Glauber dynamics of the Ising antiferromagnet on the ruby lattice 3.4.6.4

Every site of the ruby lattice 3.4.6.4 (each site has 2 hexagon bonds and 2 triangle bonds) has a spin + or −. A configuration's weight has a factor 9/10 per hexagon bond with equal spins and 1/3 per triangle bond with equal spins. At rate 1 each site is redrawn given the rest. Bound the generator's least nonzero decay rate Δ, for all large periodic systems whose sides are multiples of 6 cells.

All bounds and ranges are rounded outwards (lower limits down, upper ones up). The percentage width comes from the printed bounds.

Dobrushin's bound. A one-site difference between two coupled copies heals at rate 1. It spreads to a neighbour no faster than its influence, the total variation by which it changes that neighbour's law. So Δ ≥ 1 − Σ influence. Throughout, outside neighbours are treated as independent, even if shared or adjacent, which only adds cases. A site's law, as one neighbour (the partner) changes, with one row for each value of its odds:
other neighbours | odds +:− without the partner | P(+) if the partner is +, − | influence (decimals rounded up)
hexagon bond:
hexagon +, triangle ++ | 1:10 | 9/109, 1/10 | 19/1090
hexagon +, triangle +− | 9:10 | 81/181, 1/2 | 19/362
hexagon +, triangle −− | 81:10 | 729/829, 9/10 | 171/8290
hexagon −, triangle ++ | 10:81 | 1/10, 100/829 | 171/8290
hexagon −, triangle +− | 10:9 | 1/2, 100/181 | 19/362
hexagon −, triangle −− | 10:1 | 9/10, 100/109 | 19/1090
triangle bond:
hexagon ++, triangle + | 27:100 | 9/109, 81/181 | 0.3650
hexagon ++, triangle − | 243:100 | 81/181, 729/829 | 0.4319
hexagon +−, triangle + | 1:3 | 1/10, 1/2 | 2/5
hexagon +−, triangle − | 3:1 | 1/2, 9/10 | 2/5
hexagon −−, triangle + | 100:243 | 100/829, 100/181 | 0.4319
hexagon −−, triangle − | 100:27 | 100/181, 100/109 | 0.3650
With the largest influences rounded up, 1 − (2·19/362 + 2·0.4319) gives Δ ≥ 0.0312.

Pairs. Minus the generator is a sum H of projectors hₓ = 1 − (conditional average over site x), which commute unless adjacent, so H² ≥ H + Σ{h,h′} over bonds. Also {h,h′} ≥ −c(h + h′), with c the two sites' maximal correlation given the rest. The largest distinct values:
bond | their odds without each other | joint weights | c²
hexagon | 9:10, 9:10 | [[81,100], [100,100]] | 1900²/(181·200·181·200) = 361/131044
triangle | 243:100, 243:100 | [[59049,72900], [72900,10000]] | 0.1865
So the largest c on each bond equals the largest influence, and this gains nothing on Dobrushin.

The coefficient of h may depend on the other sites, which h leaves alone. An exact check shows {h,h′} + ah + a′h′ ≥ 0 with these a, listed by the site's odds without its partner, for partner +, −:
hexagon bond: 1:10 → 0.018, 0.018; 9:10 → 0.053, 0.053; 81:10 → 0.02, 0.032; 10:81 → 0.032, 0.02; 10:9 → 0.053, 0.053; 10:1 → 0.018, 0.018
triangle bond: 27:100 → 0.431, 0.356; 243:100 → 0.437, 0.429; 100:243 → 0.429, 0.437; 100:27 → 0.356, 0.431; 1:3 → 0.424, 0.396; 3:1 → 0.396, 0.424
Over its bonds, a site's a add up, for example, to 2·0.053 + 0.356 + 0.437 = 0.899 amid hexagon ++, triangle +−; 0.018 + 0.032 + 2·0.424 = 0.898 amid hexagon +−, triangle ++; 0.053 + 0.053 + 0.396 + 0.396 = 0.898 amid hexagon +−, triangle +−; 2·0.02 + 2·0.429 = 0.898 amid hexagon ++, triangle −−; 0.032 + 0.018 + 2·0.424 = 0.898 amid hexagon +−, triangle −−; 2·0.02 + 2·0.429 = 0.898 amid hexagon −−, triangle ++; 2·0.053 + 0.437 + 0.356 = 0.899 amid hexagon −−, triangle +−. The largest possible sum is 0.899, so Δ ≥ 0.101.

Clusters. A semidefinite program shares the products in H² among the bonds and the connected sets of k sites, so that each set's Σb{h,h′} + Σah is ≥ 0 for every boundary. Then Δ ≥ 1 − Σa, summed over the sets that contain a site.
k | shapes | boundary cases | Δ ≥ (each a constant) | Δ ≥ (each a depends on the neighbours) | unknowns in the latter | seconds
2 | 2 | 42 | 0.0313 | 0.103 | 24 | 0.03
3 | 3 | 259 | 0.501 | 0.509 | 100 | 0.4
4 | 7 | 1645 | 0.5123 | 0.5162 | 273 | 20
Without the positive products of non-neighbours, k = 4 gives 0.510.

Upper bound. Δ ≤ ⟨H²⟩/⟨H⟩ for any test function. Take Σεₓuₓ, with u = 1, −1 on +, − and ε having phases in multiples of π/3 whose differences have mean cosine −1 on hexagon bonds and −1/2 on triangle bonds (averaging over the pattern's symmetric images gives every such bond that mean). With dₓ = hₓuₓ, the ratio is 1 + 2Σ_bonds Re(ε*ε′)⟨dd′⟩/Σ_sites |ε|²⟨d²⟩. Each average lies between its extremes over all boundary conditions of a surrounding patch:
patch | ⟨d²⟩ | ⟨dd′⟩ hexagon | ⟨dd′⟩ triangle | Δ ≤
8 sites (0.02 s) | 0.763 to 0.769 | 0.0307 to 0.0313 | 0.302 to 0.308 | 0.528
10 sites (0.02 s) | 0.765 to 0.769 | 0.0308 to 0.0312 | 0.3046 to 0.3054 | 0.5238
14 sites (0.04 s) | 0.7671 to 0.7678 | 0.031 to 0.0312 | 0.30517 to 0.30523 | 0.5218
20 sites (1 s) | 0.76731 to 0.76736 | 0.03108 to 0.03113 | 0.30518 to 0.30522 | 0.5213
Per cell, the last is 1 + (−12·0.03108 − 6·0.30518)/(6·0.76736). So 0.5162 ≤ Δ ≤ 0.5213, a width of 0.98% of the upper bound.